Casimir bounds for a Heisenberg magnet on a graph of ten sites and 13 bonds

Site i has spin sᵢ and spin vector Sᵢ (ħ = 1). Enclose the lowest eigenvalue E₀ of
  (a) H = S₁·S₂ + S₁·S₃ + S₂·S₄ + S₃·S₄ + S₃·S₅ + S₃·S₆ + S₃·S₇ + S₄·S₈ + S₄·S₉ + S₄·S₁₀ + S₅·S₁₀ + S₆·S₇ + S₈·S₉, with spin 3/2 on sites 1, 2, 5 and 10; 1/2 on sites 3, 4, 6, 7, 8 and 9
  (b) H = 2S₁·S₂ + 2S₁·S₃ + 2S₂·S₄ + 2S₃·S₄ + 2S₃·S₅ + S₃·S₆ + S₃·S₇ + S₄·S₈ + S₄·S₉ + 2S₄·S₁₀ + 2S₅·S₁₀ + 2S₆·S₇ + 2S₈·S₉, with all spins 1/2

Bounds are rounded outwards (lower ones down, upper ones up). Percentages come from the rounded numbers as printed.

(a) Giving each term its own lowest eigenvalue, E₀ ≥ −71/4. Larger blocks can do better, and the addition of angular momenta solves some of them.

If the spins of two groups of sites add up to p ≥ q, the scalar product of their spin vectors is at least −q(p + 1). Allowing stars (a site with some of its neighbours), write H as the sum of the left sides in
  (1/2)S₁·(S₂ + S₃) ≥ −(1/2)·(3/2)·3 = −9/4
  (1/2)S₂·(S₁ + S₄) ≥ −9/4
  (1/2)S₃·(S₁ + S₄ + S₅ + S₆ + S₇) ≥ −(1/2)·(1/2)·(11/2) = −11/8
  (1/2)S₄·(S₂ + S₃ + S₈ + S₉ + S₁₀) ≥ −11/8
  (1/2)S₅·(S₃ + S₁₀) ≥ −9/4
  (1/2)S₆·(S₃ + S₇) ≥ −(1/2)·(1/2)·2 = −1/2
  (1/2)S₇·(S₃ + S₆) ≥ −1/2
  (1/2)S₈·(S₄ + S₉) ≥ −1/2
  (1/2)S₉·(S₄ + S₈) ≥ −1/2
  (1/2)S₁₀·(S₄ + S₅) ≥ −9/4
The shared terms add up: 1/2 + 1/2 = 1 for S₁·S₂, S₁·S₃, S₂·S₄, S₃·S₄, S₃·S₅, S₃·S₆, S₃·S₇, S₄·S₈, S₄·S₉, S₄·S₁₀, S₅·S₁₀, S₆·S₇, S₈·S₉. So E₀ ≥ −55/4 = −13.75.

Over all pairs of a group with total spin S, Σ Sᵢ·Sⱼ = [S(S+1) − Σ sᵢ(sᵢ+1)]/2. Allowing fully connected groups, write H as the sum of the left sides in
  S₂·(S₁ + S₄) ≥ −(3/2)·3 = −9/2
  S₃·(S₁ + S₄ + S₅) ≥ −(1/2)·(9/2) = −9/4
  S₁₀·(S₄ + S₅) ≥ −9/2
  S₃·S₆ + S₃·S₇ + S₆·S₇ ≥ (3/4 − 3·(3/4))/2 = −3/4
  S₄·S₈ + S₄·S₉ + S₈·S₉ ≥ −3/4
So E₀ ≥ −51/4 = −12.75. Allowing bipartite blocks (two groups with every bond between them) gains nothing.

For an upper bound, take the state with
  S₁ + S₄ (spin 2) and S₂ + S₃ (spin 2) coupled to spin 0, with scalar product −6
  the singlets S₅·S₁₀ = −15/4, S₆·S₇ = S₈·S₉ = −3/4
In a group of sites at its largest spin p, Sᵢ acts as sᵢ/p times the group's spin, and an inner bond gives sᵢsⱼ. A bond between separate factors of the state gives ⟨Sᵢᶻ⟩⟨Sⱼᶻ⟩. This gives ⟨H⟩ = −27/8 − 9/8 − 9/8 − 3/8 − 15/4 − 3/4 − 3/4 = −45/4 = −11.25.

Hence −12.75 ≤ E₀ ≤ −11.25, a gap of 13% of the trial energy's depth below the spectrum's mean (at 0). Numerically (uncertified) E₀ ≈ −12.3130, so the upper bound has 71% of the slack.

(b) Term by term, E₀ ≥ −33/2.

Allowing stars, write H as the sum of the left sides in
  2S₆·S₇ ≥ −2·(1/2)·(3/2) = −3/2
  2S₈·S₉ ≥ −3/2
  S₁·(S₂ + S₃) ≥ −(1/2)·2 = −1
  S₂·(S₁ + S₄) ≥ −1
  S₃·(S₁ + S₄ + S₅ + S₆ + S₇) ≥ −(1/2)·(7/2) = −7/4
  S₄·(S₂ + S₃ + S₈ + S₉ + S₁₀) ≥ −7/4
  S₅·(S₃ + S₁₀) ≥ −1
  S₁₀·(S₄ + S₅) ≥ −1
Here 1 + 1 = 2 for S₁·S₂, S₁·S₃, S₂·S₄, S₃·S₄, S₃·S₅, S₄·S₁₀, S₅·S₁₀. So E₀ ≥ −21/2 = −10.5.

Allowing fully connected groups, write H as the sum of the left sides in
  S₆·S₇ ≥ −(1/2)·(3/2) = −3/4
  S₈·S₉ ≥ −3/4
  2S₂·(S₁ + S₄) ≥ −2·(1/2)·2 = −2
  2S₃·(S₁ + S₄ + S₅) ≥ −2·(1/2)·(5/2) = −5/2
  2S₁₀·(S₄ + S₅) ≥ −2
  S₃·S₆ + S₃·S₇ + S₆·S₇ ≥ −3/4
  S₄·S₈ + S₄·S₉ + S₈·S₉ ≥ −3/4
Here 1 + 1 = 2 for S₆·S₇, S₈·S₉. So E₀ ≥ −19/2 = −9.5. Allowing bipartite blocks gains nothing.

For an upper bound, take a + b + c, where a = (1,2)(3,4)(5,10)(6,7)(8,9), b = (1,2)(3,5)(4,10)(6,7)(8,9), c = (1,3)(2,4)(5,10)(6,7)(8,9) are products of singlets (↑↓ − ↓↑)/√2. Between two of them, Sᵢ·Sⱼ is −3/4 or 3/4 times the overlap if their bonds link i to j in an odd or even number of steps, and otherwise 0. So
  ⟨a|H|a⟩ = (3/4)(−2 − 2 − 2 − 2 − 2) = −15/2
  ⟨a|b⟩ = 1/2, ⟨a|H|b⟩ = (3/8)(−2 − 2 − 2 − 2 − 2 − 2 − 2) = −21/4
  ⟨a|c⟩ = 1/2, ⟨a|H|c⟩ = (3/8)(−2 − 2 − 2 − 2 − 2 − 2 − 2) = −21/4
  ⟨b|H|b⟩ = (3/4)(−2 − 2 − 2 − 2 − 2) = −15/2
  ⟨b|c⟩ = 1/4, ⟨b|H|c⟩ = (3/16)(−2 − 2 − 2 − 2 − 2 − 2 − 2 − 2 − 2) = −27/8
  ⟨c|H|c⟩ = (3/4)(−2 − 2 − 2 − 2 − 2) = −15/2
and ⟨H⟩ = [−15/2 + 2·(−21/4) + 2·(−21/4) − 15/2 + 2·(−27/8) − 15/2]/[1 + 2·(1/2) + 2·(1/2) + 1 + 2·(1/4) + 1] = −201/22 ≤ −9.1363.

Hence −9.5 ≤ E₀ ≤ −9.1363, a gap of 4.0% of the trial energy's depth below the spectrum's mean (at 0). Numerically E₀ ≈ −9.2588, so the lower bound has 66% of the slack.